An exciton in a spherical nanocrystal with an ionized donor

An electron (1) and a hole (2) have the mass ratio m₂/m₁ = 3. In excitonic units, without image forces, H = −0.375∇₁² − 0.125∇₂² − 1/r₁ + 1/r₂ − 1/r₁₂, in the continuum ball r < 1, with ψ = 0 at its wall. Enclose E, the lowest L = 0 level.

Bounds are rounded outwards (lower ones, floors and orbital energies down, and upper ones and Ritz values up). Gaps and differences come from the printed numbers.

With T₁ and T₂ the kinetic terms, 0.3T₁ + 0.03T₂ − 1/r₁₂ is hydrogen-like with 1/μ = 0.2325, so it's at least −μ/2 ≥ −2.16. The rest, with 0.7T₁ and 0.97T₂, has independent particles. Their orbitals, bounded by local energies and named as in hydrogen, put floors under the first levels. The last column is an estimate from above, from the largest basis below.
level | orbitals | their energies | floor | Ritz value
1 | 1s 1s | −0.12, 3.32 | 1.04 | 2.63
2 | 1s 2s | −0.12, 7.66 | 5.38 | 6.93
3 | 2p 2p | 3.40, 4.22 | 5.46 | 8.03
4 | 2s 1s | 7.15, 3.32 | 8.31 | 13.27
5 | 3d 3d | 7.07, 5.63 | 10.54 | 13.36
Given a floor ρ under level 2, Temple's inequality is E ≥ ⟨H⟩ − variance/(ρ − ⟨H⟩) for ⟨H⟩ < ρ. Lehmann's method optimizes it, and can use any later floor that exceeds the previous level's Ritz value, as at levels 2 and 4.

Let x₁, x₂ and x₁₂ be the distances in units of the radius. Trial functions are (1 − x₁)(1 − x₂) times a polynomial Q in them.
Q = 1 has, in the unit ball, ⟨−½∇₁²⟩ = 5, ⟨−½∇₂²⟩ = 5, ⟨1/x₁⟩ = 5/2, ⟨1/x₂⟩ = 5/2 and ⟨1/x₁₂⟩ = 25/14. In H these count 0.75, 0.25, −1, 1 and −1 times. So ⟨H⟩ ≈ 3.750 + 1.250 − 2.500 + 2.500 − 1.786, and E ≤ 3.22. With variance 9.872, Temple subtracts 9.872/2.166: E ≥ −1.35, which is weaker than level 1's floor.
Q = 2 − x₁ + 2x₂ − x₁₂ has ⟨−½∇₁²⟩ = 8745/1591, ⟨−½∇₂²⟩ = 17061/3182, ⟨1/x₁⟩ = 4642/1591, ⟨1/x₂⟩ = 3427/1591 and ⟨1/x₁₂⟩ = 18881/9546. So ⟨H⟩ ≈ 4.1224 + 1.3404 − 2.9177 + 2.1540 − 1.9779, and E ≤ 2.73. With variance 2.516, Temple subtracts 2.516/2.659: E ≥ 1.77.
Q = 3 + 16x₂ − 5x₁₂ − 4x₁x₂ − 7x₂² − 2x₂x₁₂ + 2x₁₂² has ⟨−½∇₁²⟩ ≈ 5.43968, ⟨−½∇₂²⟩ ≈ 5.43976, ⟨1/x₁⟩ = 167237/58502, ⟨1/x₂⟩ ≈ 2.08900 and ⟨1/x₁₂⟩ ≈ 2.03673. So ⟨H⟩ ≈ 4.080 + 1.360 − 2.859 + 2.089 − 2.037, and E ≤ 2.64. With variance 0.3726, Temple subtracts 0.3726/2.747: E ≥ 2.49.

All Q up to a given degree, with gaps relative to ⟨1/r₁₂⟩ ≈ 2.02:
degree | functions | level whose floor is used | Lehmann lower | Ritz upper | relative gap | seconds, given the integrals
0 | 1 | 2 | −1.4 | 3.22 | 2.3 | 0.006
1 | 4 | 2 | 1.99 | 2.705 | 0.35 | 0.008
2 | 10 | 2 | 2.556 | 2.6318 | 0.038 | 0.01
3 | 20 | 4 | 2.6205 | 2.62569 | 0.0026 | 0.01
4 | 35 | 4 | 2.62438 | 2.625083 | 3.5e-4 | 0.01
5 | 56 | 4 | 2.62492 | 2.6250340 | 5.6e-5 | 0.01
7 | 120 | 4 | 2.6250196 | 2.6250289 | 4.6e-6 | 0.02
9 | 220 | 4 | 2.6250270 | 2.6250287 | 8.4e-7 | 0.06
The first of these printed bounds to beat the floor 1.04 is at degree 1.

At degree 5, keeping only some powers of x₁₂, with the best Ritz value standing for E:
powers | functions | Lehmann | Ritz | E − Lehmann | Ritz − E
0 only | 21 | 2.25 | 2.74 | 0.38 | 0.11
0, 2, 4 | 34 | 2.29 | 2.644 | 0.34 | 0.019
0, 1 | 36 | 2.52 | 2.6335 | 0.11 | 0.0085

The best function's kinetic energies are 4.054 and 1.361, and the central charge contributes −2.849 and 2.077 (uncertified). As the radius varies:
radius | lower | upper
0.6 | 10.1862 | 10.1863
0.8 | 4.9448 | 4.9449
1 | 2.6250 | 2.6251
1.2 | 1.4227 | 1.4228